Partition function of an Ising spin glass on an antiprism over a 7-gon

Spins σ = ±1 on sites a to n have H = −ΣJσσ′ over 28 bonds.
J = 1: ab, ac, an, bc, bd, bn, de, df, ef, eg, fg, fh, gh, gi, hi, hj, ij, jk, jl, kl, km, lm, mn
J = −1: am, cd, ce, ik, ln
Bound ln Z at kT = 2.

Bounds are rounded outwards (lower ones down, upper ones up), and the gaps between them come from the printed numbers.

As a trial state, keep only the tree ab, ac, an, ce, de, ef, fg, gh, hi, hj, jl, kl, lm. Correlations multiply along it, with t = tanh(1/2) = 0.4621, so the other bonds' J⟨σσ⟩ are: am via cefghjl, t⁸; bc via a, t²; bd via ace, −t⁴; bn via a, t²; cd via e, t²; df via e, t²; eg via f, t²; fh via g, t²; gi via h, t²; ij via h, t²; ik via hjl, −t⁴; jk via l, t²; km via l, t²; ln via jhgfeca, t⁸; mn via ljhgfeca, −t⁹. Gibbs–Bogoliubov adds (10t² − 2t⁴ + 2t⁸ − t⁹)/T to 14 ln 2 + 13 ln cosh(1/2), so ln Z ≥ 12.289. Retuning the tree's correlations gives 13.162, with fg moving most, to 0.90.

If a random tree contains each bond with probability ρ, then H is the mean of tree models with couplings J/ρ, and convexity bounds ln Z from above. With the three trees
am, bn, cd, de, df, fg, fh, gi, ij, jk, kl, ln, mn
ac, an, bc, de, ef, fg, gh, gi, ik, jk, jl, lm, mn
ab, ac, am, an, bd, ce, eg, fh, hi, hj, ik, km, ln
equally likely, ln Z ≤ 14 ln 2 + (17/3) ln cosh(3/2) + (22/3) ln cosh(3/4) ≤ 16.446. Over all 1,989,806 spanning trees, ρ is the effective resistance: about 0.43 on ab, an, bc, cd, de, ef, fg, gh, hi, ij, jk, kl, lm, mn; about 0.50 on ac, am, bd, bn, ce, df, eg, fh, gi, hj, ik, jl, km, ln. The unrounded values give 16.134.

Any n sites can hold Σρ ≤ n − 1, and within that limit the best ρ evens out |J|/ρ. The densest part is the whole graph, with Σ|J| = 28 for 13 tree bonds. So ln Z ≤ 14 ln 2 + 13 ln cosh(14/13) ≤ 16.121, whatever the signs.

Splitting Z by the relative signs of some spins merges them into one, which feels the sum of their fields. Each line bounds one branch's ln Z with its own best ρ, after any constant ΣJσσ′/T among the merged spins.
m = n: field b + k; 1/2 + 13 ln 2 + 12 ln cosh(23/24) ≤ 14.340
m = −n: field −2a − b + k + 2l; −1/2 + 13 ln 2 + 12 ln cosh(9/8) ≤ 14.896
m = n = c: field a + 2b − d − e + k; 1/2 + 12 ln 2 + 9 ln cosh(19/18) + 2 ln cosh(1) ≤ 13.976
m = n = −c: field −a + d + e + k; 1/2 + 12 ln 2 + 9 ln cosh(1) + 2 ln cosh(3/4) ≤ 13.239
m = −n = c: field −a − d − e + k + 2l; −1/2 + 12 ln 2 + 9 ln cosh(10/9) + 2 ln cosh(3/4) ≤ 13.022
m = −n = −c: field −3a − 2b + d + e + k + 2l; −1/2 + 12 ln 2 + 2 ln cosh(3/2) + 9 ln cosh(7/6) ≤ 14.624
m = n = c = b: field 2a − e + k; 3/2 + 11 ln 2 + ln cosh(1) + 9 ln cosh(17/18) ≤ 13.088
m = n = c = −b: field −2d − e + k; −1/2 + 11 ln 2 + 8 ln cosh(17/16) + ln cosh(1) ≤ 11.416
m = n = −c = b: field 2d + e + k; 1/2 + 11 ln 2 + 8 ln cosh(17/16) + ln cosh(1) ≤ 12.416
m = n = −c = −b: field −2a + e + k; 1/2 + 11 ln 2 + ln cosh(1) + 9 ln cosh(17/18) ≤ 12.088
m = −n = c = b: field −e + k + 2l; −1/2 + 11 ln 2 + 8 ln cosh(17/16) + ln cosh(1) ≤ 11.416
m = −n = c = −b: field −2a − 2d − e + k + 2l; −1/2 + 11 ln 2 + 9 ln cosh(7/6) + ln cosh(1) ≤ 12.654
m = −n = −c = b: field −2a + 2d + e + k + 2l; −3/2 + 11 ln 2 + 9 ln cosh(7/6) + ln cosh(1) ≤ 11.654
m = −n = −c = −b: field −4a + e + k + 2l; 1/2 + 11 ln 2 + ln cosh(2) + 8 ln cosh(17/16) + ln cosh(1) ≤ 13.741
The table sums Z over these branches and those of further splits, giving each its own retuned tree for the lower bound. The spins are picked greedily for the upper bound, in an untimed search. Gaps are relative to ln Z − 14 ln 2, which by enumeration is 3.895.
spins merged | ln Z ≥ | ln Z ≤ | gap | time
mn | 12.977 | 15.350 | 61% | 0.1 s
mnc | 13.083 | 15.305 | 57% | 0.2 s
mncb | 13.246 | 14.710 | 38% | 0.5 s
mncbj | 13.379 | 14.676 | 33% | 0.8 s
mncbjk | 13.475 | 14.090 | 16% | 1 s
mncbjkf | 13.530 | 13.805 | 7.1% | 2 s
mncbjkfg | 13.555 | 13.693 | 3.5% | 3 s

Of 14 rings of 3 bonds, amn, bcd, ijk and lmn are frustrated; of 14 rings of 4 bonds, abdc, abnm, bced, hikj, ijlk and klnm are frustrated. Enumeration gives the levels −22 (×2), −18 (×32), −14 (×214), −10 (×872), … and ln Z = 13.599. Bethe's choice ρ = 1 gives 13.067, which the bounds already show to be too low. At other temperatures, without branching, ln Z is bounded as follows.
T | tree ≥ | exact | reweighted ≤
8 | 9.82 | 9.93 | 10.17
4 | 10.34 | 10.66 | 11.51
1 | 22.87 | 22.98 | 28.87
1/2 | 44.69 | 44.70 | 56.70